The scattering parameter of the potential e^(−r)/(r(1 + r)) in four dimensions, ℓ = 0, bounded by its Born series

In the continuum in four dimensions, H = −∇² + g v(r) (ħ = 1, mass ½), with v(r) = e^(−r)/(r(1 + r)). At zero energy and ℓ = 0 the radial function R approaches 1 − a/r². How tightly do N Born terms confine a at g = −4.8 and g = 50, and what changes with ℓ = 1?

Bounds are rounded outwards (lower ones down, upper ones up), as is the limit on the eigenvalues x, but coefficients in formulas go to the nearest. Percentages, except shares of μ, come from the printed numbers.

In the Born series a = m₀g − m₁g² + m₂g³ − …, each order inserts v and the zero-energy Green function 1/(2 max(r, s)²) once more. Piecewise Taylor polynomials enclose these nested integrals in 0.5 s:

m₀ = ∫ r³ v dr/2 ≈ 0.2981737
m₁ ≈ 0.01957185, m₂ ≈ 0.001998247, m₃ ≈ 0.0002294947, m₄ ≈ 0.00002743908, m₅ ≈ 3.331264×10⁻⁶, m₆ ≈ 4.069220×10⁻⁷

These are moments of a positive measure μ on the eigenvalues x of the Birman–Schwinger kernel K = √v (−∇²)⁻¹ √v, and a = ∫ g dμ/(1 + gx). Here Tr K ≈ 0.29817 and Tr K² ≈ 0.019305, which exceeds each x², so 0 < x < 1/7.1. For g > −7.1, Jensen's inequality for dμ shows that 0.298174g/(1 + 0.0656391g) is below a for repulsion and above it for attraction. For x dμ it gives a ≤ 0.298174g − 0.0195719g²/(1 + 0.102098g). For (1 − 7.1x)dμ, whose mean is (m₁ − 7.1m₂)/(m₀ − 7.1m₁) ≈ 0.0338181, it gives a ≥ 0.209521g/(1 + 0.0338181g) + 0.0886523g/(1 + 10g/71). With m₀m₂ − m₁² ≈ 0.00021277, m₀m₃ − m₁m₂ ≈ 0.000029320 and m₁m₃ − m₂² ≈ 4.9864×10⁻⁷, the two-point Gauss rule sharpens the first formula to (0.298174g + 0.0215172g²)/(1 + 0.137803g + 0.00234361g²). Decimals are shown rounded, while these formulas, the Born sums and the bounds use unrounded ones. The tables use such rules for N moments, fixing nodes at the ends of the range as needed (Radau, Lobatto), and gaps are relative to a as found by direct integration.

At g = −4.8 the sector has no bound state, since 4.8 < 7.1:
N | Born sum | lower | upper | gap
1 | −1.431 | −4.42 | −1.43 | 125%
2 | −1.882 | −2.83 | −2.08 | 31%
3 | −2.103 | −2.52 | −2.315 | 8.6%
4 | −2.225 | −2.438 | −2.383 | 2.3%
5 | −2.295 | −2.405 | −2.3924 | 0.53%
6 | −2.336 | −2.3954 | −2.393588 | 0.076%
7 | −2.360 | −2.39381 | −2.3936644 | 0.0061%
Direct integration (uncertified) gives −2.3936697, so the four-term sum misses by 7.0% and the Gauss rule by 0.45%.

At g = 50 the series diverges, its radius being below m₀/m₁ ≈ 15.23:
N | Born sum | lower | upper | gap
1 | 14.91 | 1.85 | 14.91 | 243%
2 | −34.02 | 3.48 | 8.83 | 99%
3 | 215.8 | 4.44 | 6.90 | 46%
4 | −1219 | 4.99 | 6.17 | 22%
5 | 7356 | 5.12 | 5.58 | 8.5%
6 | −44690 | 5.337 | 5.52 | 3.4%
7 | 273200 | 5.348 | 5.399 | 0.95%
Direct integration (uncertified) gives 5.383, so the upper bound has 67% of the slack at N = 4.

With ℓ = 1, R approaches r − a/r³:
m₀ = ∫ r⁵ v dr/4 ≈ 1.149087
m₁ ≈ 0.007900567, m₂ ≈ 0.0001569877, m₃ ≈ 4.425892×10⁻⁶
Now Tr K ≈ 0.14909 and Tr K² ≈ 0.0025606, so 0 < x < 1/19.7. For g > −19.7, 1.09814g/(1 + 0.00483963g) + 0.0509434g/(1 + 10g/197) ≤ a ≤ 1.14909g − 0.00790057g²/(1 + 0.0198704g). At g = −4.8 that is −5.7198 ≤ a ≤ −5.71683, around the integrated −5.717803, a gap of 0.052% instead of 8.6%. The Gauss rule (1.14909g + 0.0295548g²)/(1 + 0.0325958g + 0.0000874934g²) gives a ≤ −5.717744. Numerically, the largest x is 1/25.94 instead of 1/8.151, and its share of μ 4.6% instead of 40%.